Particular solutions in a notched quadrilateral

The vertices are A(0, 0), B(2, 1), C(5, 2) and D(1, 3), anticlockwise. Enclose the lowest eigenvalues of the continuum −∇² with hard walls.

Bounds are rounded outwards (lower ones down, upper ones up), and the relative error ε is rounded up.

In polar coordinates about a corner, with θ = 0 on the next side and continuous across the polygon, write [ν] = J_ν(2.12r) sin νθ. If ν is a multiple of 180°/angle, this vanishes on both adjacent sides. The sum u of the terms below solves −∇²u = 2.12²u exactly, and is fitted to be small on the walls. Every fit starts from an accurate finite-element estimate of the level.

corner | angle | terms | r, θ at (1.6, 1.8) | value there
A | 45° | −0.09[4] | 2.408, 21.8° | −0.0356
B | 188.13° | 1.67[0.957] + 0.15[1.914] − 0.23[2.870] + 0.11[3.827] + 1.1[4.784] − 0.53[5.741] − 1.72[6.697] + 1.96[7.654] | 0.8944, 98.1° | 1.0082
C | 32.47° | none | 3.406, 17.4° | 0
D | 94.40° | 0.05[1.907] + 0.03[5.720] − 0.01[7.627] | 1.342, 45.0° | 0.0241

side | u at its midpoint, corner by corner | proved bound on its size along the side
AB | 0.0028 | 0.0029
BC | −0.0026 + 0.0019 = −0.0007 | 0.0024
CD | 0.0120 − 0.0076 = 0.0044 | 0.0053
DA | 0.0018 | 0.0072

On the disc of radius 0.85 about (1.6, 1.8), the angular mean of u is 0.997 J₀(2.12r), whose square integrates to 0.997²π×0.85²(J₀² + J₁²), with J₀ = 0.339 and J₁ = 0.582 at the rim. So ‖u‖ ≥ 1.01. Then ε = (wall maximum)√area/‖u‖ ≤ 0.0072√6/1.01 ≤ 0.018, and Moler–Payne puts a level between 2.12²/(1 ± ε), in [4.41, 4.58]. It is λ₁, since finite elements prove λ₂ ≥ 8.38. Longer sums, with the wavenumber refitted, give:

terms | relative error ε | lower | upper | time
16 | 0.0090 | 4.472 | 4.554 | 0.1 s
24 | 0.0019 | 4.504 | 4.522 | 0.2 s
32 | 0.00032 | 4.5115 | 4.5144 | 0.3 s
40 | 2.3×10⁻⁵ | 4.51283 | 4.51305 | 0.3 s
48 | 6.6×10⁻⁶ | 4.512912 | 4.512973 | 0.4 s

With one corner left out and all 32 terms placed at the others, ε is 0.019 without B (ν = 0.957), 0.00081 without A (ν = 4), 0.00078 without C (ν = 5.543) and 0.00049 without D (ν = 1.907).

Higher levels are enclosed in the same way, and numbered by finite-element bounds on their neighbours.

level | the one before ≤ | the next ≥ | ε, 48 terms | enclosure
2 | 4.52 | 11.4 | 4.9×10⁻⁶ | 8.459626 to 8.459710
3 | 8.46 | 14.1 | 9.5×10⁻⁶ | 11.57607 to 11.57630
4 | 11.6 | 16.7 | 1.4×10⁻⁵ | 14.28862 to 14.28903